Choosing moments to bound the energy of the cation of [22]annulene in the Hubbard model

The neutral parent is C₂₂H₂₂, with the SMILES C1=CC=CC=CC=CC=CC=CC=CC=CC=CC=CC=C1. Its 22 carbons, numbered in that order, have one π orbital each, and the 22 bonds are 1–2–…–22 and 1–22. The Hamiltonian is H = −t Σ hᵢⱼ + U Σ nᵢ↑nᵢ↓, where hᵢⱼ = Σσ (c†ᵢσ cⱼσ + h.c.) hops along a bond. Here t = 1 and U = 1.5, so energies are in units of t.

E₀ is the lowest energy of this finite lattice model with 21 π electrons. Which of 10 families of constraints raise a lower bound on it most cheaply?

Bounds are rounded outwards (lower ones down, upper ones up). Unless stated otherwise, gaps and percentages come from the printed numbers.

The Hückel levels are ±2, ±1.9190 (twice), ±1.6825 (twice), ±1.3097 (twice), ±0.8308 (twice) and ±0.2846 (twice), so 21 free electrons leave an open shell, with three in the two orbitals at −0.2846, at a total of −27.82. With the interaction, the best determinant found gives E₀ ≤ −20.3375, and a matrix-product state of bond dimension 200 gives E₀ ≤ −21.1501. Their difference, 0.8126, serves as the correlation energy.

A ground state chosen with total Sᶻ = ½ makes the matrix ⟨A†B⟩ positive semidefinite for A, B in any list of operators, and has ⟨A†(Σnᵢ − 21)⟩ = ⟨A†(Sᶻ − ½)⟩ = 0, so the least ⟨H⟩ under these conditions is a lower bound. The first list has 1, cᵢσ, nᵢ, nᵢ↑nᵢ↓, cᵢ↑cᵢ↓, the spins Sᵢ and their adjoints. Averaging over the 44 permutations of the atoms that preserve H leaves 113 unknown moments, and the bound is −27.8221, which up to rounding is no better than dropping the interaction. No state has the optimal moments found. They make atom 1 empty, single and double with probabilities p₀ = 0.045, p₁ = 0.955 and p₂ = 0.000, for which Cauchy–Schwarz limits √(⟨h₁₂⟩² + ⟨h₁,₂₂⟩²) to √(8p₁)(√p₀ + √p₂) = 0.59, yet they have √(1.265² + 1.265²) = 1.79.

At atom 1 the equations of motion are
  [c₁↑, H] = −c₂↑ − c₂₂↑ + 1.5n₁↓c₁↑,
  [n₁↓c₁↑, H] = 1.5n₁↓c₁↑ − (n₁↓c₂↑ − S⁻₁c₂↓ + c†₂↓c₁↑c₁↓) − (n₁↓c₂₂↑ − S⁻₁c₂₂↓ + c†₂₂↓c₁↑c₁↓).
They suggest some of these 10 candidates, each taken together with adjoints, spin-rotated images and i ↔ j:
- Hubbard operators: nᵢ↓cᵢ↑ on the 22 atoms
- bond hops: c†ᵢσ cⱼσ′ on the 22 bonds
- spin-dressed electrons: Sᶻᵢcⱼ↑ + S⁻ᵢcⱼ↓ on the 22 bonds
- charge-dressed electrons: nᵢcⱼ↑ on the 22 bonds
- spin twists: Sᵢ×Sⱼ on the 22 bonds
- spin-dressed Hubbard operators: Sᶻᵢ(nⱼ↓ − ½)cⱼ↑ + S⁻ᵢ(nⱼ↑ − ½)cⱼ↓ on the 22 bonds
- distant spin dressings: Sᶻᵢcₖ↑ + S⁻ᵢcₖ↓ on the 22 pairs i, k two bonds apart
- distant charge dressings: nᵢcₖ↑ on the 22 pairs i, k two bonds apart
- two-site density matrices: ρ ⪰ 0 on the 22 bonds
- three-site density matrices: ρ ⪰ 0 on the 22 connected triples

Each round tries every candidate left. The table gives the share of the remaining gap that it closes, and in brackets the moments that it adds. Of those that close at least 2% and a third of the round's largest share, the best per added moment is kept. A row ends when its family is kept. We stop after six rounds. Figures for sets whose bounds aren't printed use unrounded values.

candidate | round 1 | round 2 | round 3 | round 4 | round 5 | round 6
Hubbard operators | 86% (44)
bond hops | 81% (177) | 0% (175) | 1% (170) | 3% (165) | 3% (165) | 2% (158)
spin-dressed electrons | 0% (109) | 41% (145)
charge-dressed electrons | 43% (108) | 10% (144) | 3% (221) | 6% (296) | 2% (375) | 3% (359)
spin twists | 0% (33) | 0% (33) | 0% (32) | 0.5% (31) | 1% (30) | 0.1% (29)
spin-dressed Hubbard operators | 0% (112) | 9% (145) | 7% (219) | 18% (295)
distant spin dressings | 0% (109) | 30% (145) | 21% (229)
distant charge dressings | 0% (108) | 12% (144) | 7% (227) | 7% (301) | 8% (378) | 8% (368)
two-site density matrices | 28% (4) | 0% (0) | 0% (0) | 0% (0) | 1% (0) | 0% (0)
three-site density matrices | 66% (104) | 9% (96) | 3% (81) | 2% (74) | 6% (61)

round | added | moments | largest block | seconds for the kept set | E₀ ≥ | gap/correlation energy
1 | Hubbard operators | 157 | 18 | 0.3 | −22.0710 | 113%
2 | spin-dressed electrons | 302 | 23 | 1.3 | −21.6962 | 67%
3 | distant spin dressings | 531 | 34 | 4.7 | −21.5809 | 53%
4 | spin-dressed Hubbard operators | 826 | 45 | 11 | −21.5053 | 44%
5 | three-site density matrices | 887 | 45 | 15 | −21.4839 | 41%
6 | distant charge dressings | 1255 | 56 | 39 | −21.4565 | 38%

The spin-dressed electrons work together with the Hubbard operators: they raise the bound by under 0.001 in round 1, but by 0.3748 in round 2. Once the Hubbard operators are in, the gain from bond hops falls from 5.376 to under 0.001. Leaving one family out of the final set multiplies its gap by 1.69 (Hubbard operators), 1.33 (spin-dressed electrons), 1.37 (distant spin dressings), 1.26 (spin-dressed Hubbard operators), 1.06 (three-site density matrices) and 1.09 (distant charge dressings).

Here are some uncertified moments of the optima found, beside the symmetry-averaged trial state's. Spin correlations are left out where the energy needn't fix them yet.

moment | round 1 | round 2 | round 6 | trial state
⟨n₁↑n₁↓⟩ | 0.140 | 0.156 | 0.165 | 0.176
⟨h₁₂⟩ | 1.212 | 1.220 | 1.223 | 1.225
⟨S₁·S₂⟩ | – | −0.234 | −0.220 | −0.199

With the multipliers checked in interval arithmetic, the families kept give −21.4565 ≤ E₀ ≤ −21.1501. For other values of U, here is the bracket with the first list and Hubbard operators, and the share of it that one more family closes.

U | 1 | 2 | 4 | 8 | 16
E₀ ≤ | −23.142 | −19.282 | −13.862 | −8.803 | −5.548
E₀ ≥ | −23.716 | −20.634 | −16.382 | −11.853 | −8.340
bond hops | 0% | 0% | 0% | 0% | 0%
spin-dressed electrons | 34% | 41% | 38% | 36% | 36%
charge-dressed electrons | 9% | 10% | 9% | 8% | 20%
spin twists | 0% | 0% | 0% | 0% | 0%
spin-dressed Hubbard operators | 7% | 9% | 12% | 12% | 15%
distant spin dressings | 30% | 28% | 24% | 21% | 18%
distant charge dressings | 13% | 10% | 5% | 2% | 4%
two-site density matrices | 0% | 0% | 0% | 9% | 35%
three-site density matrices | 6% | 12% | 26% | 51% | 74%